Closed walks for free fermions on a Möbius ladder of four rungs

Each site has one fermion mode, and the number of particles is free. Enclose the lowest eigenvalue E₀ of
  (a) H = (−c₁†c₂ − c₁†c₅ − c₁†c₈ − c₂†c₃ − c₂†c₆ − c₃†c₄ − c₃†c₇ − c₄†c₅ − c₄†c₈ − c₅†c₆ − c₆†c₇ − c₇†c₈ + h.c.)
  (b) H = (−c₁†c₂ + c₁†c₅ − c₁†c₈ − c₂†c₃ + c₂†c₆ − c₃†c₄ + c₃†c₇ − c₄†c₅ + c₄†c₈ − c₅†c₆ − c₆†c₇ − c₇†c₈ + h.c.) + c₁†c₁ + c₂†c₂ + c₃†c₃ + c₄†c₄ + c₅†c₅ + c₆†c₆ + c₇†c₇ + c₈†c₈
  (c) H = (−c₁†c₂ − c₁†c₅ − c₁†c₈ − c₂†c₃ − c₂†c₆ − c₃†c₄ − c₃†c₇ − c₄†c₅ − c₄†c₈ − c₅†c₆ − c₆†c₇ − c₇†c₈ + h.c.) + c₁†c₁ + c₂†c₂ + c₃†c₃ + c₄†c₄ + c₅†c₅ + c₆†c₆ + c₇†c₇ + c₈†c₈
  (d) H = (−c₁†c₂ − 2c₁†c₅ − c₁†c₈ − c₂†c₃ − 2c₂†c₆ − c₃†c₄ − 2c₃†c₇ − c₄†c₅ − 2c₄†c₈ − c₅†c₆ − c₆†c₇ − c₇†c₈ + h.c.)

Bounds, including intermediate ones, are rounded outwards (lower ones down, upper ones up). Percentages come from the rounded numbers as printed.

(a) Let T be the one-particle matrix. Filling its negative levels gives E₀ = (tr T − S)/2, with S = tr |T|. S is bounded through the traces of powers of T, which are sums over closed walks. Here tr T = 0. Applied to each site's unit vector, T, T² and T³ give
  site 1 (and 2, 3, 4, 5, 6, 7, 8, in another order): (0, −1, 0, 0, −1, 0, 0, −1), (3, 0, 1, 2, 0, 2, 1, 0), (0, −6, −3, −1, −7, −1, −3, −6)
Their squared norms add up to tr T² = 8·3 = 24, tr T⁴ = 8·19 = 152 and tr T⁶ = 8·141 = 1128. By Hölder's inequality, √((tr T²)³/tr T⁴) ≤ S ≤ √(n tr T²) for n sites. That is √(24³/152) ≤ S ≤ √(8·24), or 9.5366 ≤ S ≤ 13.8565.

By the rows' sums of absolute values, every level has a size x between 0 and 3. Sum over the levels a polynomial that is nonnegative there, and whose only odd power is x:
  (x − 1)²(3 − x)(x + 5) = −x⁴ + 18x² − 32x + 15, so S ≤ (−152 + 18·24 + 15·8)/32 = 25/2 = 12.5
  (x² − 4x + 3)²(x² + 8x + 19) = x⁶ − 23x⁴ + 235x² − 384x + 171, so S ≤ (1128 − 23·152 + 235·24 + 171·8)/384 = 145/12 ≤ 12.0834
  x(x − 2)²(3 − x)(7x² + 49x + 100) = −7x⁶ + 131x⁴ − 1012x² + 1200x, so S ≥ (7·1128 − 131·152 + 1012·24)/1200 = 767/75 ≥ 10.2266
Finally, E₀ = −S/2.

Hence −6.0417 ≤ E₀ ≤ −5.1133, a gap of 18% of the upper bound's depth below the spectrum's mean (at 0). Numerically (uncertified) E₀ ≈ −5.8284, so the upper bound has 77% of the slack.

(b) Here tr T = 8. Applied to each site's unit vector, T, T² and T³ give
  site 1 (and 2, 3, 4, 5, 6, 7, 8): (1, −1, 0, 0, 1, 0, 0, −1), (4, −2, 1, −2, 2, −2, 1, −2), (10, −9, 6, −7, 10, −7, 6, −9)
So tr T² = 8·4 = 32, tr T⁴ = 8·38 = 304 and tr T⁶ = 8·532 = 4256. By Hölder's inequality, √(32³/304) ≤ S ≤ √(8·32), or 10.3821 ≤ S ≤ 16.

Now x ≤ 4:
  (2x − 3)²(4 − x)(x + 7) = −4x⁴ + 139x² − 363x + 252, so S ≤ (−4·304 + 139·32 + 252·8)/363 = 5248/363 ≤ 14.4574
  (2x² − 11x + 12)²(4x² + 44x + 145) = 16x⁶ − 680x⁴ + 13465x² − 31944x + 20880, so S ≤ (16·4256 − 680·304 + 13465·32 + 20880·8)/31944 ≤ 14.3782
  x(x − 2)²(4 − x)(x² + 8x + 18) = −x⁶ + 26x⁴ − 232x² + 288x, so S ≥ (4256 − 26·304 + 232·32)/288 = 118/9 ≥ 13.1111
Finally, E₀ = (8 − S)/2.

Hence −3.1891 ≤ E₀ ≤ −2.5555, a gap of 9.7% of the upper bound's depth below the spectrum's mean (at 4). Numerically E₀ ≈ −2.8284, so the lower bound has 57% of the slack.

(c) Here tr T = 8. Applied to each site's unit vector, T, T² and T³ give
  site 1 (and 2, 3, 4, 5, 6, 7, 8): (1, −1, 0, 0, −1, 0, 0, −1), (4, −2, 1, 2, −2, 2, 1, −2), (10, −9, 0, 5, −10, 5, 0, −9)
So tr T² = 8·4 = 32, tr T⁴ = 8·38 = 304 and tr T⁶ = 8·412 = 3296. By Hölder's inequality, √(32³/304) ≤ S ≤ √(8·32), or 10.3821 ≤ S ≤ 16.

Now x ≤ 4:
  (2x − 3)²(4 − x)(x + 7) = −4x⁴ + 139x² − 363x + 252, so S ≤ (−4·304 + 139·32 + 252·8)/363 = 5248/363 ≤ 14.4574
  (2x² − 9x + 8)²(4x² + 36x + 97) = 16x⁶ − 456x⁴ + 6033x² − 11664x + 6208, so S ≤ (16·3296 − 456·304 + 6033·32 + 6208·8)/11664 = 9802/729 ≤ 13.4459
  x(x − 3)²(4 − x)(5x² + 50x + 147) = −5x⁶ + 188x⁴ − 3051x² + 5292x, so S ≥ (5·3296 − 188·304 + 3051·32)/5292 ≥ 10.7634
Finally, E₀ = (8 − S)/2.

Hence −2.7230 ≤ E₀ ≤ −1.3817, a gap of 25% of the upper bound's depth below the spectrum's mean (at 4). Numerically E₀ ≈ −2.0000, so the lower bound has 54% of the slack.

(d) Here tr T = 0. Applied to each site's unit vector, T, T² and T³ give
  site 1 (and 2, 3, 4, 5, 6, 7, 8): (0, −1, 0, 0, −2, 0, 0, −1), (6, 0, 1, 4, 0, 4, 1, 0), (0, −15, −6, −1, −20, −1, −6, −15)
So tr T² = 8·6 = 48, tr T⁴ = 8·70 = 560 and tr T⁶ = 8·924 = 7392. By Hölder's inequality, √(48³/560) ≤ S ≤ √(8·48), or 14.0529 ≤ S ≤ 19.5960.

Now x ≤ 4:
  (2x − 3)²(4 − x)(x + 7) = −4x⁴ + 139x² − 363x + 252, so S ≤ (−4·560 + 139·48 + 252·8)/363 = 6448/363 ≤ 17.7631
  (x² − 5x + 5)²(x² + 10x + 30) = x⁶ − 35x⁴ + 575x² − 1250x + 750, so S ≤ (7392 − 35·560 + 575·48 + 750·8)/1250 = 17.1136
  x(x − 3)²(4 − x)(5x² + 50x + 147) = −5x⁶ + 188x⁴ − 3051x² + 5292x, so S ≥ (5·7392 − 188·560 + 3051·48)/5292 ≥ 14.7634
Finally, E₀ = −S/2.

Hence −8.5568 ≤ E₀ ≤ −7.3817, a gap of 16% of the upper bound's depth below the spectrum's mean (at 0). Numerically E₀ ≈ −8.0000, so the upper bound has 53% of the slack.